Counting the levels of the Hellmann pseudopotential

In the continuum in three dimensions, H = −½∇² + V(r) in atomic units, with V(r) = −1/r + 20e^(−0.5r)/r. For E = −0.006, −0.01 and −0.024, limit the number N(ℓ) of levels below E with angular momentum ℓ, and the total Σ(2ℓ + 1)N(ℓ).

Limits and their constants are rounded outwards to the digits shown (lower ones down, upper ones up), before being turned into whole counts; bounds on q may have an extra margin. The tables' limits and the percentages come from the printed numbers.

In t = ln r, N(ℓ) counts the levels of −d²/dt² − q below −λ², where λ = ℓ + ½ and q = r²(E − V)/0.5. At E = −0.006, q = r(2 − 0.012r − 40e^(−0.5r)), which peaks at r ≈ 83 and vanishes at 6.07 and 167. As q ≤ 83.34 ≤ 9.5², only ℓ ≤ 8 can count (Hardy). Each nodal interval needs its own share of ∫q₊^p dt, where q₊ = max(q, 0) (Bargmann for p = 1, otherwise Glaser–Martin–Grosse–Thirring):
∫q₊ dt ≈ 150.902, times 1/2, gives N ≤ 75.46/λ
∫q₊² dt ≈ 9097.5, times 3/16, gives N ≤ 1706/λ³
∫q₊⁴ dt ≈ 4.4043×10⁷, times 945/8192, gives N ≤ 5081000/λ⁷
Solvable wells in t, with y ∝ r^b, give both limits. Morse's c + A(2y − y²) has ⌈(√A − √(λ² − c))/|b| − ½⌉ levels. A negative count means none. Interval arithmetic proves:
(a) Aimed at ℓ = 0, y = r/83 allows q ≥ −30.75 + 110(2y − y²), so N ≥ ⌈9.988 − √(λ² + 30.75)⌉.
(b) Aimed at ℓ = 6, y = r/83 allows q ≤ 2.4 + 81(2y − y²), so N ≤ ⌈8.500 − √(λ² − 2.4)⌉ for λ² > 2.4.
(c) Aimed at ℓ = 0, y = r/90 allows q ≤ 0.01 + 89(2y − y²), so N ≤ ⌈8.934 − √(λ² − 0.01)⌉.
The table has the three integral limits that depend on λ, which are to be rounded down, and the lettered ones, which are to be rounded up. Then come the range that all the limits prove, and the true N from a validated node count.
ℓ | p=1 | p=2 | p=4 | (a) | (b) | (c) | proved | N
0 | 150.92 | 13700 | 651000000 | 4.42 | none | 8.45 | 5–9 | 7
1 | 50.4 | 506 | 298000 | 4.24 | none | 7.44 | 5–8 | 6
2 | 30.2 | 110 | 8330 | 3.90 | 6.54 | 6.44 | 4–7 | 6
3 | 21.6 | 39.8 | 790 | 3.43 | 5.37 | 5.44 | 4–6 | 5
4 | 16.8 | 18.8 | 136 | 2.84 | 4.28 | 4.44 | 3–5 | 5
5 | 13.8 | 10.3 | 33.4 | 2.17 | 3.23 | 3.44 | 3–4 | 4
6 | 11.7 | 6.22 | 10.4 | 1.44 | 2.19 | 2.44 | 2–3 | 3
7 | 10.1 | 4.05 | 3.81 | 0.66 | 1.17 | 1.44 | 1–2 | 2
8 | 8.88 | 2.78 | 1.59 | −0.17 | 0.15 | 0.44 | 0–1 | 1
The total, 265, is bracketed by 5 + 15 + 20 + 28 + 27 + 33 + 26 + 15 = 169 and 9 + 24 + 35 + 42 + 45 + 44 + 39 + 30 + 17 = 285. For ℓ ≤ 8, Bargmann alone allows 1313, and all the integrals 991. Numerically, as λ rises from ½, N drops at λ ≈ 1.45, 3.38, 4.59, 5.62, 6.63, 7.63 and 8.63. These have Σλ ≈ 37.93 and Σλ³ ≈ 1694, which are 50% and 99% of their Lieb–Thirring limits, 75.46 and 1706.

At E = −0.01, q = r(2 − 0.02r − 40e^(−0.5r)), which peaks at r ≈ 50 and vanishes at 6.12 and 100. As q ≤ 50 ≤ 7.5², only ℓ ≤ 6 can count. The integrals are about 84.384, 3178.1 and 5671900, so N ≤ 42.20/λ, 595.9/λ³ and 654300/λ⁷.
(a) Aimed at ℓ = 0, y = r/50 allows q ≥ −33.01 + 83(2y − y²), so N ≥ ⌈8.610 − √(λ² + 33.01)⌉.
(b) Aimed at ℓ = 0, y = r/50 allows q ≤ 50(2y − y²), so N ≤ ⌈6.572 − λ⌉.
ℓ | p=1 | p=2 | p=4 | (a) | (b) | proved | N
0 | 84.4 | 4770 | 83800000 | 2.84 | 6.08 | 3–7 | 5
1 | 28.2 | 177 | 38300 | 2.67 | 5.08 | 3–6 | 4
2 | 16.9 | 38.2 | 1080 | 2.34 | 4.08 | 3–5 | 4
3 | 12.1 | 13.9 | 102 | 1.88 | 3.08 | 2–4 | 3
4 | 9.38 | 6.54 | 17.6 | 1.31 | 2.08 | 2–3 | 3
5 | 7.68 | 3.59 | 4.30 | 0.65 | 1.08 | 1–2 | 2
6 | 6.50 | 2.17 | 1.34 | −0.07 | 0.08 | 0–1 | 1
The total, 120, is bracketed by 3 + 9 + 15 + 14 + 18 + 11 = 70 and 7 + 18 + 25 + 28 + 27 + 22 + 13 = 140.

At E = −0.024, q = 2r − 0.048r² − 40r e^(−0.5r), which peaks at r ≈ 21 and vanishes at 6.32 and 41.7. As q ≤ 20.81 ≤ 5.5², only ℓ ≤ 4 can count. The integrals are about 26.591, 446.04 and 148090, so N ≤ 13.30/λ, 83.64/λ³ and 17084/λ⁷.
Pöschl and Teller's c + Ay/(1 + y)² has ⌈(√(A + b²/4) − 2√(λ² − c))/b − ½⌉ levels.
(a) Aimed at ℓ = 0, y = r/21 allows q ≥ −37.2 + 58(2y − y²), so N ≥ ⌈7.115 − √(λ² + 37.2)⌉.
(b) Aimed at ℓ = 3, y = (r/19)^(5/2) allows q ≤ 0.04 + 92y/(1 + y)², so N ≤ ⌈3.370 − 4√(λ² − 0.04)/5⌉.
(c) Aimed at ℓ = 0, y = (r/18)⁴ allows q ≤ 196y/(1 + y)², so N ≤ ⌈3.036 − λ/2⌉.
ℓ | p=1 | p=2 | p=4 | (a) | (b) | (c) | proved | N
0 | 26.6 | 670 | 2190000 | 0.99 | 3.01 | 2.79 | 1–3 | 2
1 | 8.87 | 24.8 | 1000 | 0.83 | 2.19 | 2.29 | 1–3 | 2
2 | 5.32 | 5.36 | 27.991 | 0.52 | 1.38 | 1.79 | 1–2 | 2
3 | 3.80 | 1.96 | 2.66 | 0.08 | 0.58 | 1.29 | 1 | 1
4 | 2.96 | 0.92 | 0.46 | −0.47 | −0.22 | 0.79 | 0 | 0
The total, 25, is bracketed by 1 + 3 + 5 + 7 = 16 and 3 + 9 + 10 + 7 = 29.